Bazley's bounds for two electrons on a sphere around a magnetic monopole

Two electrons on a sphere that is pierced evenly by five flux quanta have H = ½(π₁² + π₂²) + V, with V = 10/r along the chord r, for unit radius. For a radius of 10 bohr the energy is E/100 hartree. The π are kinetic momenta, every Landau level is kept, and there is no Zeeman term. E is the lowest level with total angular momentum 0, whose states are spatially antisymmetric.

Bounds are rounded outwards (lower ones down, upper ones up). Gaps come from the printed numbers.

Write the state as f(r) times the free state in the lowest Landau level. On f, H = 5/2 + K + V, and means ⟨…⟩ have the weight r¹¹ on [0, 2]. Here Krᵏ = ¼k(k + 12) rᵏ − k(k + 10) rᵏ⁻², so Kr² = −24 + 7r² and Kr⁴ = −56r² + 16r⁴. ⟨Krᵏ⟩ = 0 and ⟨r⟩ = 24/13 give ⟨r⁻¹⟩ = 6/11, ⟨r²⟩ = 24/7, ⟨r³⟩ = 32/5, ⟨r⁴⟩ = 12, ⟨r⁵⟩ = 384/17, ⟨r⁶⟩ = 128/3, ⟨r⁷⟩ = 1536/19, ⟨r⁸⟩ = 768/5 and ⟨r⁹⟩ = 2048/7.

K has eigenfunctions f₀ = 1, f₁ = 1 − (7/24)r² and f₂ = 1 − (2/3)r² + (3/28)r⁴, at 0, 7 and 16, and ⟨f₁²⟩ = ⟨1 − (7/12)r² + (49/576)r⁴⟩ = 1 − 2 + 49/48 = 1/48 and ⟨f₂²⟩ = ⟨1 − (4/3)r² + (83/126)r⁴ − (1/7)r⁶ + (9/784)r⁸⟩ = 1 − 32/7 + 166/21 − 128/21 + 432/245 = 1/735. If P projects on the first n, Schwarz's inequality gives Bazley's V ≥ P(PV⁻¹P)⁻¹P. K plus this smaller operator is an n × n matrix with all other levels untouched, so its levels are lower bounds. V⁻¹ = r/10 needs
⟨f₀|r|f₀⟩ = ⟨r⟩ = 24/13
⟨f₀|r|f₁⟩ = ⟨r − (7/24)r³⟩ = 24/13 − 28/15 = −4/195
⟨f₁|r|f₁⟩ = ⟨r − (7/12)r³ + (49/576)r⁵⟩ = 24/13 − 56/15 + 98/51 = 38/1105
⟨f₀|r|f₂⟩ = ⟨r − (2/3)r³ + (3/28)r⁵⟩ = 24/13 − 64/15 + 288/119 = −8/23205
⟨f₁|r|f₂⟩ = ⟨r − (23/24)r³ + (19/63)r⁵ − (1/32)r⁷⟩ = 24/13 − 92/15 + 2432/357 − 48/19 = −172/146965
⟨f₂|r|f₂⟩ = ⟨r − (4/3)r³ + (83/126)r⁵ − (1/7)r⁷ + (9/784)r⁹⟩ = 24/13 − 128/15 + 5312/357 − 1536/133 + 1152/343 = 15128/7201285.
Normalized, V⁻¹ ≈ [[0.1846, −0.01421, −0.0009347], [−0.01421, 0.1651, −0.02198], [−0.0009347, −0.02198, 0.1544]], which is inverted before rounding.
n = 1 gives the level 10/(24/13) ≈ 5.417 < 7, so E − 5/2 ≥ 5.416.
For n = 2, inverting and adding K gives [[5.453, 0.469], [0.469, 13.099]], with lowest eigenvalue 9.276 − √(3.823² + 0.469²) ≈ 5.424 < 16, so E − 5/2 ≥ 5.424.
For n = 3, inverting and adding K gives [[5.4544, 0.4832, 0.1018], [0.4832, 13.2180, 0.8882], [0.1018, 0.8882, 22.6036]], with lowest eigenvalue 5.424 < 27, so E − 5/2 ≥ 5.424.

From above, ⟨1/r − (7/24)r⟩ = 6/11 − 7/13 = 1/143 and ⟨1/r − (7/12)r + (49/576)r³⟩ = 6/11 − 14/13 + 49/90 = 167/12870 give the Ritz matrix [[5.4545, 0.4845], [0.4845, 13.2284]], with lowest eigenvalue 9.34145 − √(3.88695² + 0.4845²) ≈ 5.424. Here are the bounds on E − 5/2, with gaps relative to V's shift of this level, about 5.42.
n | lower | upper | gap
1 | 5.416 | 5.455 | 0.72%
2 | 5.42408 | 5.42447 | 0.0072%
4 | 5.4243126 | 5.4243165 | 7.2×10⁻⁵%
8 | 5.424315662 | 5.424315678 | 3.0×10⁻⁷%
16 | 5.42431567605 | 5.42431567608 | 5.5×10⁻¹⁰%
Even functions miss the cusp f′(0)/f(0) = 10/11. Altogether 7.92431567605 ≤ E ≤ 7.92431567608.